Effective mass along ∇y from the ground state's density, in a centred rectangular lattice with plane group c2mm

In the infinite continuum, H = −∇² + (∇²√ρ)/√ρ has ground state √ρ, where

ρ = 1 + 0.35 C₁ − 0.4 C₂
C₁ = cos x cos y
C₂ = cos 2x

The coordinates are the phases of the reciprocal basis vectors, in which ∇² = ∂x² + 2∂y². For small k along ∇y the lowest band is φ|k|². Bound φ = m/m*, which is also a mean-field condensate's superfluid fraction at this density.

Bounds are rounded outwards (lower ones down, upper ones up). Percentages come from the printed numbers.

For periodic u, the state √ρ exp(iκ(y + u)) has energy κ²J, where J = ⟨ρ|∇(y + u)|²⟩ is a mean over the cell. The best u is exact to order κ², so φ = min J/2. Subdivision and a term-by-term estimate prove 0.25 ≤ ρ ≤ 1.44, so φ ≥ 0.25. By Cauchy–Schwarz, any conserved current also gives a lower bound. A uniform one gives φ ≥ 1/⟨1/ρ⟩ ≥ 0.84, and straight streamlines (Leggett) the mean of each line's harmonic mean, φ ≥ 0.95. At fixed y, ρ averages to 1, so no u(y) improves on φ ≤ 1.

Any u has a residual r = ∇·ρ∇(y + u), and correcting it would lower J by exactly ⟨r (−∇·ρ∇)⁻¹ r⟩. Replacing ρ there by its extremes puts the minimum between J − R/0.25 and J − R/1.44, where R = ⟨r (−∇²)⁻¹ r⟩. These four waves are needed, with −∇²f = tf:

wave | t | mean square
f₁ = cos x sin y | 3 | 1/4
f₂ = sin 2y | 8 | 1/2
f₃ = cos 3x sin y | 11 | 1/4
f₄ = cos 2x sin 2y | 12 | 1/4

∇y·∇C₁ = −2 f₁ and ∇y·∇C₂ = 0. So u = 0 has r = −0.7 f₁ and R = 0.7²×(1/4)/3 ≈ 0.04083, giving 0.918 ≤ φ ≤ 0.986, which gains nothing from below. Next vary u in f₁.

−∇·(C₁∇f₁) = f₂ + (3/2) f₄
−∇·(C₂∇f₁) = (1/2) f₁ + (5/2) f₃

With coefficient c₁, J = 2 + 0.35 c₁ + 0.7 c₁². Near its minimum, u = −0.25 f₁ has J ≈ 1.95625 and
r = 0.0875 f₂ − 0.25 f₃ + 0.13125 f₄.
Then R ≈ 0.00226 (63% from f₃, 21% from f₂ and the rest from f₄), so 0.9736 ≤ φ ≤ 0.9774. The best u has the symmetry of ∇y·∇ρ, and all such waves up to a cutoff give:

symmetrized waves in u | J/2 ≤ | φ ≥ | φ ≤ | width/(1 − φ) | time
1 with t ≤ 3 | 0.9782 | 0.9736 | 0.9774 | 16% | 0.8 ms
3 with t ≤ 11 | 0.9772 | 0.9753 | 0.9769 | 6.8% | 0.6 ms
8 with t ≤ 27 | 0.976571 | 0.976526 | 0.976564 | 0.16% | 0.6 ms
18 with t ≤ 68 | 0.9765549 | 0.9765513 | 0.9765543 | 0.013% | 0.7 ms
40 with t ≤ 144 | 0.97655362 | 0.97655357 | 0.97655362 | 0.00021% | 5 ms

So 1.02400931 ≤ m*/m ≤ 1.02400937. Second order in ρ − 1 gives 1 − 0.04083/2, which is provably too high, by about 13% of 1 − φ. Along ∇x, φ lies in [0.8972, 0.8973], so that direction is heavier.

Changing the modulation gives:

ρ | second order | certified φ
1 + 0.175 C₁ − 0.2 C₂ | 0.9949 | [0.9946, 0.9947]
1 − 0.175 C₁ + 0.2 C₂ | 0.9949 | [0.9950, 0.9951]
1 − 0.4 C₂ | 1 | 1
1 + 0.35 C₁ | 0.9796 | [0.9792, 0.9793]